Weighted clusters for a Kitaev–Heisenberg-type model on a three-coordinated cubic net, K = (−1, −1), J = −0.3

Spins 1/2 with Pauli matrices σ = (X, Y, Z) sit on an infinite three-coordinated cubic net. Its 3D cell has twelve sites (A1 to A12), and A12(1,1,1) is A12 shifted by (1,1,1) cells. Each cell's 18 bonds form two symmetry classes:
class 1, K₁ = −1: x-bonds A1–A7, A5–A12(1,1,1); y-bonds A2–A10, A6–A9; z-bonds A3–A4, A8–A11 (making dimers)
class 2, K₂ = −1: x-bonds A2–A3, A4–A6(0,1,0), A8–A9(0,0,−2), A10–A11(0,−1,0); y-bonds A1–A3(1,0,0), A4–A5, A7–A8, A11–A12(0,1,−1); z-bonds A1–A2, A5–A6, A7–A9(1,1,−1), A10–A12 (making chains)
H = Σ K σᵞᵢσᵞⱼ + J Σ σᵢ·σⱼ counts each bond once, with J = −0.3. Here γ is the bond's own axis. Bound the ground-state energy per site, e.

Bounds are rounded outwards (lower ones down, upper ones up), and a tiny safety margin can shift even round values. Unless stated otherwise, gaps and percentages come from the printed numbers.

Let k₁, k₂ be the means of ⟨σᵞσᵞ⟩ over each class and c₁, c₂ those of ⟨σ·σ⟩ over each class. Then e = −0.5 k₁ − k₂ − 0.15 c₁ − 0.3 c₂. A symmetry that permutes the bonds' axes permutes X, Y and Z with them, by a rotation that includes time reversal if the permutation is odd. One bond is diagonal in Bell states, with levels 1.9, 0.7, −1.3, −1.3. Term by term, e ≥ −(3/2) × 1.3 = −1.9500.

Any state bounds e from above. These repeat a unit along the given cell vectors, perhaps with commuting or disjoint gates on top, so that interval arithmetic can evaluate them on the infinite lattice.
optimized unit | repeated by | e ≤
twelve unentangled spins | (1,0,0) (0,1,0) (0,0,1) | −0.95 + 10⁻⁶
twelve spins with 18 commuting gates exp(−iθSᶻSᶻ), one a bond, in local axes | (1,0,0) (0,1,0) (0,0,1) | −1.0885
one 15-site and one 9-site cluster | (1,1,2) (1,0,0) (0,1,0) | −1.0766
one 15-site and one 9-site cluster joined by three 4-site and four 3-site gates | (1,1,0) (1,0,1) (0,1,1) | −1.1040

For Anderson's cluster bound, spread one cell's total couplings, −6 for k₁, −12 for k₂, −1.8 for c₁ and −3.6 for c₂, over the matching terms in a cluster, to make an operator W. Averaged over its symmetry copies, ⟨W⟩ = 12e in the ground state, so e ≥ λ/12 for its lowest eigenvalue λ. The weights can be tuned, and other terms added with weights that cancel over equivalent places, since neither changes that average. These are five of 35 clusters tried with tuned weights, each the best trade-off of bound and simplicity in its size range, except IV, picked as a weaker contrast:
I, a class-2 bond with its four neighbours: A2, A3, A4, A10, A1, A1(−1,0,0)
II, A1 with its three neighbours and four further sites: A1, A7, A2, A3(1,0,0), A10, A4(1,0,0), A3, A2(1,0,0)
III, A1 with its three neighbours and six further sites: A1, A7, A2, A3(1,0,0), A10, A4(1,0,0), A8, A9(1,1,−1), A3, A2(1,0,0)
IV, a class-1 bond with its four neighbours and four further sites: A1, A7, A2, A8, A3(1,0,0), A9(1,1,−1), A3, A2(1,0,0), A9(0,0,−2), A8(1,1,1)
V, A1 with its three neighbours and eight further sites: A1, A7, A2, A3(1,0,0), A10, A4(1,0,0), A8, A9(1,1,−1), A3, A2(1,0,0), A11(0,−1,0), A6(1,1,0)

The table has certified lower bounds on e, with the number of free weights in brackets. The gap is from a row's best bound to the best trial state's energy, relative to that energy's magnitude, 1.1040.
cluster | sites | bonds by class | equal weights | tuned weights | added pair terms | added four-site terms | gap | seconds
I | 6 | 2+3 | −1.2815 | −1.2149 (2) | −1.1908 (9) | −1.1901 (19) | 7.8% | 0.2
II | 8 | 3+4 | −1.2744 | −1.1952 (4) | −1.1760 (23) | not run | 6.5% | 0.3
III | 10 | 3+6 | −1.2210 | −1.1728 (6) | −1.1451 (33) | not run | 3.7% | 2
IV | 10 | 1+8 | −1.4890 | −1.2061 (2) | −1.1862 (9) | not run | 7.4% | 0.6
V | 12 | 3+8 | −1.2895 | −1.1704 (8) | −1.1414 (53) | not run | 3.4% | 23
On V, tuned weights close 64% of the gap from −1.2895 and added pair terms 16%. The 8 sites of II beat the 10 of IV by 0.0102.

Number the sites of V from 1 to 12. Each row's terms share its weight evenly.
for | terms | equal weight | mean in a ground state of that W | tuned weight
k₁ | 1–2 | −2 | 0.559 | −3.43
k₁ | 3–5, 4–6 | −4 | 0.420 | −2.57
k₂ | 1–3, 1–4 | −3 | 0.320 | −7.32
k₂ | 2–7, 2–8 | −3 | 0.568 | −2.18
k₂ | 3–9, 4–10 | −3 | 0.834 | −2.27
k₂ | 5–11, 6–12 | −3 | 0.901 | −0.23
c₁ | 1–2 | −0.6 | 0.782 | −0.89
c₁ | 3–5, 4–6 | −1.2 | 0.942 | −0.91
c₂ | 1–3, 1–4 | −0.9 | 0.828 | −1.69
c₂ | 2–7, 2–8 | −0.9 | 0.907 | −0.88
c₂ | 3–9, 4–10 | −0.9 | 0.881 | −0.97
c₂ | 5–11, 6–12 | −0.9 | 0.947 | −0.06
Equal weights let k₂ be 0.320 on 1–3 but 0.901 on the equivalent 5–11. Tuning gives these two terms the weights −3.7 and −0.12, and both means become 0.531 in a mixture of the tuned W's lowest states. With these rounded weights, interval Cholesky factorization proves W ≥ −14.0441, so e ≥ −1.1704.

That optimum still tells apart operators that the lattice makes equivalent. Added terms equalize the sets (a), (b) and (c) in turn, each the best of up to four tried, using nine of the 45 further free weights.
set | added terms | mean just before its turn | weight
(a) | Y₁Y₆, Z₁Z₅ | 0.119 | −0.41
(a) | Y₁Y₇, Z₁Z₈ | 0.366 | 1.02
(a) | Y₂Y₄, Z₂Z₃ | 0.248 | −0.48
(a) | X₃X₁₁, X₄X₁₂ | 0.464 | −0.03
(a) | X₅X₉, X₆X₁₀ | 0.466 | −0.1
(b) | X₃X₁₀, X₄X₉ | 0.412 | 0.27
(b) | Y₄Y₉, Z₃Z₁₀ | 0.056 | −0.27
(c) | Y₁Y₅, Z₁Z₆ | 0.366 | 0.33
(c) | X₁X₇, X₁X₈ | 0.152 | −0.03
(c) | X₂X₃, X₂X₄ | 0.204 | −0.41
(c) | Y₃Y₁₁, Z₄Z₁₂ | 0.288 | 0
(c) | Y₅Y₉, Z₆Z₁₀ | 0.309 | 0.11
The twelve earlier weights are now −2.99, −3.01, −6.49, −2.99, −2.26, −0.26, −1.55, −0.25, −2.52, −0.18, −0.87, −0.03. With this rounding, W ≥ −13.8902, so e ≥ −1.1576, a gain of 0.0128. With unrounded weights, the three steps bring 57%, 21% and 22% of the gain. The table's −1.1414 comes from a separate certificate, with all 53 free weights tuned to seven decimals.

The best lower bound is the table's entry for V with added pair terms, whose certificate isn't printed. So −1.1414 ≤ e ≤ −1.1040, which is 0.1540 to 0.1914 below the unentangled state's −0.95. Diagonalizing 12 sites with periods (1,0,0) (0,1,0) (0,0,1) gives an uncertified −1.1000, which the upper bound rules out for the infinite lattice.
uncertified mean | optimum of cluster V | best trial state | difference × coefficient in e
k₁ | 0.5158 | 0.4716 | 0.0221
k₂ | 0.5136 | 0.4723 | 0.0413
c₁ | 0.8185 | 0.8805 | −0.0093
c₂ | 0.8236 | 0.8794 | −0.0167
The last column adds up to 0.0374, which is cluster V's gap.

Retuning cluster III, without added terms, at other values of J gives these bounds, beside its uncertified means:
J | e ≥ | k₁ | k₂ | c₁ | c₂
−0.9 | −1.9855 | 0.48 | 0.48 | 0.94 | 0.94
−0.7 | −1.7060 | 0.49 | 0.49 | 0.92 | 0.92
−0.5 | −1.4338 | 0.51 | 0.51 | 0.89 | 0.89
−0.1 | −0.9309 | 0.54 | 0.54 | 0.76 | 0.76
0.1 | −0.7678 | 0.54 | 0.54 | 0.31 | 0.31
0.5 | −0.7501 | 0.33 | 0.33 | −0.33 | −0.33
Used as a trial state at another J, the original ground state has energy e + (0.5 c₁ + c₂)(J + 0.3), which can't be below that row's bound. Since e ≤ −1.1040, J = −0.1 gives 0.5 c₁ + c₂ ≥ (−0.9309 + 1.1040)/0.2 ≥ 0.865 and J = −0.9 gives 0.5 c₁ + c₂ ≤ (−1.9855 + 1.1040)/(−0.6) ≤ 1.470.